Lowest level of a quantum-well structure with 150 meV barriers

In this cross-section the outer rectangles reach to infinity. The inner columns are 4, 6 and 8 nm wide, and the inner rows, from the top, 4, 6 and 5 nm high.

  1    2    3    4    5
  6    7   [8]  [9]  10
[11] [12] [13] [14] [15]
 16  [17] [18]  19   20
 21  [22]  23   24   25

Brackets mark the well material, with V = 0 and effective mass m = 0.067. Elsewhere V = 150 meV and m = 0.084. Bound the lowest level E of −∇·c∇ + V in the plane, where c = (38.1/m) meV·nm², and its binding energy below the continuum of the quantum wells. Then bound the probabilities of some well-occupied rectangles.

Bounds, including those on the binding energy and probabilities, are rounded outwards (lower ones down, upper ones up). Gaps, binding energies and the probabilities' ranges come from the printed bounds.

In meV and nm, c = 568.7 in the well and 453.6 outside. Motion along any one column or row costs at least that line's one-dimensional lowest level ε.

line | well widths | ε ≥
column 1, 6, 11, 16, 21 | 6 nm | 50.7
column 2, 7, 12, 17, 22 | unbounded | 0
column 3, 8, 13, 18, 23 | 15 nm | 14.9
column 4, 9, 14, 19, 24 | 10 nm | 26.9
column 5, 10, 15, 20, 25 | 6 nm | 50.7
row 1, 2, 3, 4, 5 | no well | 150
row 6, 7, 8, 9, 10 | 14 nm | 16.5
row 11, 12, 13, 14, 15 | unbounded | 0
row 16, 17, 18, 19, 20 | 10 nm | 26.9
row 21, 22, 23, 24, 25 | 4 nm | 75.2

The outermost lines put the continuum's edge between 50.7143 and 50.7144. With ε as the potential along the other axis, and the smaller c throughout, the adiabatic bound is E ≥ 21.8 by columns and 20.4 by rows. Hard walls around a 14×10 nm rectangle give E ≤ 568.7×37π²/2450 ≤ 84.8, too high to show binding.

Hersch's method gives each shared border its own number p, and adds p∫ψ² over that border to the energy on one side and −p∫ψ² on the other, which changes nothing in total. Each rectangle then separates into intervals with these Robin coefficients at their ends (c∂ψ/∂n + pψ = 0), and E is at least the lowest rectangle's level. The table gives each interval's two coefficients and its ground state, with rounded constants and coordinates measured within the rectangle, and adds up the exact levels, each rounded down.

rectangle | x ends: ground state | y ends: ground state | level ≥
1 | (open, −96): exp(0.212x) | (−212, open): exp(−0.467y) | 150 − 20.4 − 99.1 = 30.5
2 | (96, −152): cosh(0.345x + 0.71) | (−172, open): exp(−0.379y) | 150 − 54.2 − 65.3 = 30.5
3 | (152, 2): sin(0.183x + 0.50) | (−246, open): exp(−0.542y) | 150 + 15.1 − 133.5 = 31.6
4 | (−2, 168): sin(0.146(8−x) + 0.37) | (−242, open): exp(−0.534y) | 150 + 9.6 − 129.2 = 30.4
5 | (−168, open): exp(−0.370x) | (−162, open): exp(−0.357y) | 150 − 62.3 − 57.9 = 29.8
6 | (open, −54): exp(0.119x) | (−226, 212): cosh(0.499(4−y) + 1.7) | 150 − 6.5 − 112.9 = 30.6
7 | (54, −144): cosh(0.338x + 0.37) | (−176, 172): cosh(0.388(4−y) + 2.2) | 150 − 52.0 − 68.5 = 29.5
8 | (144, 8): cos(0.175x − 0.97) | (−64, 246): sin(0.148(4−y) + 0.33) | 17.3 + 12.3 = 29.6
9 | (−8, 172): sin(0.132(8−x) + 0.41) | (−46, 242): sin(0.187(4−y) + 0.41) | 9.8 + 19.9 = 29.7
10 | (−172, open): exp(−0.379x) | (−158, 162): sinh(0.348(4−y) + 2.2) | 150 − 65.3 − 54.9 = 29.8
11 | (open, −92): exp(0.162x) | (144, 226): cos(0.281y − 0.73) | −14.9 + 44.9 = 30.0
12 | (92, −46): sin(0.0802x + 0.46) | (40, 176): cos(0.214y − 0.32) | 3.6 + 26.0 = 29.6
13 | (46, 34): cos(0.148x − 0.50) | (50, 64): cos(0.174y − 0.47) | 12.3 + 17.1 = 29.4
14 | (−34, 98): sin(0.0537(8−x) + 0.30) | (188, 46): cos(0.222y − 0.98) | 1.6 + 27.9 = 29.5
15 | (−98, open): exp(−0.172x) | (232, 158): cos(0.288y − 0.96) | −16.9 + 47.0 = 30.1
16 | (open, −180): exp(0.397x) | (64, −144): cosh(0.327y + 0.46) | 150 − 71.5 − 48.6 = 29.9
17 | (180, −24): sin(0.200x + 0.56) | (132, −40): sin(0.112y + 0.45) | 22.7 + 7.1 = 29.8
18 | (24, 136): cos(0.188x − 0.22) | (220, −50): sin(0.131y + 0.33) | 20.0 + 9.6 = 29.6
19 | (−136, 26): cosh(0.303(8−x) + 0.19) | (176, −188): cosh(0.415y + 1.7) | 150 − 41.7 − 78.1 = 30.2
20 | (−26, open): exp(−0.0573x) | (228, −232): cosh(0.512y + 2.4) | 150 − 1.5 − 118.7 = 29.8
21 | (open, −224): exp(0.494x) | (open, −64): exp(0.141y) | 150 − 110.7 − 9.1 = 30.2
22 | (224, 84): cos(0.326x − 0.88) | (open, −132): exp(0.232y) | 60.4 − 30.7 = 29.7
23 | (−84, 152): sinh(0.170(6−x) + 0.56) | (open, −220): exp(0.485y) | 150 − 13.2 − 106.8 = 30.0
24 | (−152, 44): cosh(0.337(8−x) + 0.30) | (open, −176): exp(0.388y) | 150 − 51.5 − 68.3 = 30.2
25 | (−44, open): exp(−0.0970x) | (open, −228): exp(0.503y) | 150 − 4.3 − 114.7 = 31.0

Hence E ≥ 29.4, set by rectangle 13. Subdividing tightens this. Each row below uses the optimal p on its grid for the lower bound, and Rayleigh–Ritz with piecewise biquadratic functions for the upper one. Those end in exponential tails.

parts per inner side | per open side | numbers p | lower | upper | gap/binding | time
1 | 1 | 40 | 29.72 | 31.37 | 8.2% | 10 ms
2 | 2 | 180 | 30.31 | 30.69 | 1.9% | 30 ms
4 | 4 | 760 | 30.517 | 30.604 | 0.43% | 90 ms
8 | 8 | 3120 | 30.577 | 30.600 | 0.11% | 0.4 s
16 | 17 | 13284 | 30.5930 | 30.5986 | 0.028% | 2.5 s

It binds by 20.1157 to 20.1214 meV (the table divides by the first), where the adiabatic bound allows 29.0 and the certificate 21.4.

Add a potential ±v where the ground state has probability P. As a trial state it gives E(±v) ≤ E ± vP, so with E ≤ 30.5986, Hersch's lower bounds on E(+v) and E(−v) confine P.

place | v | E(+v) ≥ | E(−v) ≥ | proved range of P | best trial state
13 | 2 | 31.1155 | 30.0254 | 25.8% to 28.7% | 27.3%
14 | 2 | 30.9408 | 30.1923 | 17.1% to 20.4% | 18.7%
12 | 2 | 30.7738 | 30.3727 | 8.7% to 11.3% | 10.0%
18 | 2 | 30.7740 | 30.3727 | 8.7% to 11.3% | 10.0%
the barrier | 5 | 30.8852 | 30.2576 | 5.7% to 6.9% | 6.3%